Entropy of the five-colouring problem on the kagome lattice

The infinite kagome lattice has sites A, B and C in each cell (x,y). The bonds are A–B, A–B(−1,0), A–C, A–C(0,−1), B–C, B–C(1,−1) and their translates, where a bare letter means cell 0. Each site has one of the colours a, b, c, d, e, and δᵢⱼ is 1 for equal colours and 0 otherwise. The Boltzmann weight has a factor (1 − δᵢⱼ) for each bond. Z sums these weights on a box of N sites with free boundaries. Bound p = lim (ln Z)/N, the entropy per site.

Bounds are rounded outwards (lower ones down, upper ones up). Gaps and percentages come from the printed numbers.

Give the states a, b, c, d, e independent probabilities (0, 0, 0, 1, 0) on A; (1/2, 0, 0, 0, 1/2) on B; (0, 1/2, 1/2, 0, 0) on C, which breaks no exclusion. No state has an entropy above p, so p ≥ 0.4620.

Order the sites by y, then x, then letter, and write the weight as a product of one factor W per site, which depends on that site and on a few earlier ones, its shield. Summing over the last site turns its W into a number R(shield), and so on backwards, so each site multiplies Z by between min R and max R. Moving a positive factor from some sites in one W to their translates in another leaves p unchanged, and can make R more even. Each site is numbered 0, and its shield 1, 2, … is the first k of its list.
A: B(−1,0), C(0,−1), C(1,−1), C(−1,0), C(2,−1), C(−2,0), C(3,−1)
B: A, C(1,−1), C(2,−1), C(−1,0), C(3,−1), C(−2,0), C(4,−1)
C: B, A, C(−1,0), C(2,−1), C(−2,0), C(1,−1), C(3,−1)
Shield states are listed up to permuting the colours. States that break an exclusion within the shield cannot occur, and are left out.

With nothing moved, only the sites that interact with site 0 matter.
A: With the exclusion already obeyed on 1–2, W = (1 − δ₀₁)(1 − δ₀₂), and R = 3 always.
B: W = (1 − δ₀₁)(1 − δ₀₂), so R(aa) = 4, R(ab) = 3.
C: With the exclusion already obeyed on 1–2, W = (1 − δ₀₁)(1 − δ₀₂), and R = 3 always.
Hence 3 × 3 × 3 ≤ e^(3p) ≤ 3 × 4 × 3, and 1.098 ≤ p ≤ 1.195.

At k = 3, move factors from 1,3 of A to 0,3 of B; 2,3 of A to 3,0 of C; 1,2 of B to 0,3 of A and 2,3 of B to 3,0 of C.
A: With the exclusion already obeyed on 1–2, W = (1 − δ₀₁)(1 − δ₀₂) · (11/10)^(δ₁₃ + δ₂₃) · (13/10)^δ₀₃, and R = 3×11/10 = 33/10 always.
B: W = (1 − δ₀₁)(1 − δ₀₂) · (10/11)^δ₀₃ · (10/13)^δ₁₂ · (29/30)^δ₂₃, so R(aaa) = 4×29/39 = 116/39, R(aab) = 100/143 + 3×10/13 = 430/143, R(aba) = 3, R(abb) = 3×29/30 = 29/10, R(abc) = 10/11 + 2 = 32/11.
C: With the exclusion already obeyed on 1–2, W = (1 − δ₀₁)(1 − δ₀₂) · (10/11)^δ₀₃ · (30/29)^δ₀₃, so R(aba) = R(abb) = 3, R(abc) = 300/319 + 2 = 938/319.
Hence 33/10 × 29/10 × 938/319 ≤ e^(3p) ≤ 33/10 × 430/143 × 3, and 1.112 ≤ p ≤ 1.132.

At k = 5, move factors from 1,3 of A to 0,3 of B; 2,3 of A to 3,0 of C; 1,2 of B to 0,3 of A; 1,3 of B to 0,5 of A; 2,3 of B to 3,0 of C; 2,3 of C to 0,4 of A and 1,3 of C to 0,4 of B.
A: With the exclusion already obeyed on 1–2 and 1–4, W = (1 − δ₀₁)(1 − δ₀₂) · (21/19)^(δ₁₃ + δ₂₃) · (25/19)^δ₀₃ · (76/75)^δ₀₅ · (45/44)^δ₀₄. The 27 sums run from R(ababa) = 3×1.1053 ≈ 3.316 to R(abccc) = 1.364 + 2 = 3.364.
B: W = (1 − δ₀₁)(1 − δ₀₂) · (19/21)^δ₀₃ · (19/25)^δ₁₂ · (75/76)^δ₁₃ · (61/63)^δ₂₃ · (45/44)^δ₀₄. The 52 sums run from R(aaaaa) = 4×0.7262 ≈ 2.905 to R(aabca) = 0.688 + 0.777 + 2×0.760 = 2.985.
C: With the exclusion already obeyed on 1–2, W = (1 − δ₀₁)(1 − δ₀₂) · (19/21)^δ₀₃ · (63/61)^δ₀₃ · (44/45)^(δ₁₃ + δ₂₃), so R(abcaa) = R(abcab) = R(abcac) = R(abcad) = R(abcba) = R(abcbb) = R(abcbc) = R(abcbd) = R(abcca) = R(abccb) = R(abccc) = R(abccd) = R(abcda) = R(abcdb) = R(abcdc) = R(abcdd) = R(abcde) = 57/61 + 2 = 179/61, and otherwise R = 44/15.
Hence, rounding outwards, 3.315 × 2.904 × 44/15 ≤ e^(3p) ≤ 3.364 × 2.985 × 179/61, and 1.113 ≤ p ≤ 1.128.

Next, arbitrary moved factors are optimized for each side separately, the lower one by a local search. The upper bound is then the Markov entropy decomposition, which replaces the entropy per site by that of a site given its shield. Gaps are relative to Δ ≈ 1.12, the midpoint of the best bounds.
k | shield states | p ≥ | p ≤ | gap/Δ | time
2 | 4 | 1.098 | 1.195 | 8.7% | 0.2 s
3 | 11 | 1.114 | 1.131 | 1.5% | 0.3 s
4 | 32 | 1.116 | 1.127 | 0.98% | 0.5 s
5 | 116 | 1.1183 | 1.1219 | 0.32% | 2 s
6 | 428 | 1.12012 | 1.12101 | 0.079% | 0.4 s
7 | 1,861 | 1.12030 | 1.12055 | 0.022% | 2 s

Adding C(1,−1) for A, C(2,−1) for B and C(−1,0) for C at k = 3 divides the gap by 5.7, while adding C(−1,0) for A, C(−1,0) for B and C(2,−1) for C at k = 4 removes 35% of it. The Bethe approximation, 1.1632, lies 3.8% of Δ above the best upper bound. At k = 6, the upper bound is 1.195 with nothing moved, no better with one-site factors, 1.12232 with pairs, 1.12106 with triples, 1.12102 with four-site factors and 1.12101 with all.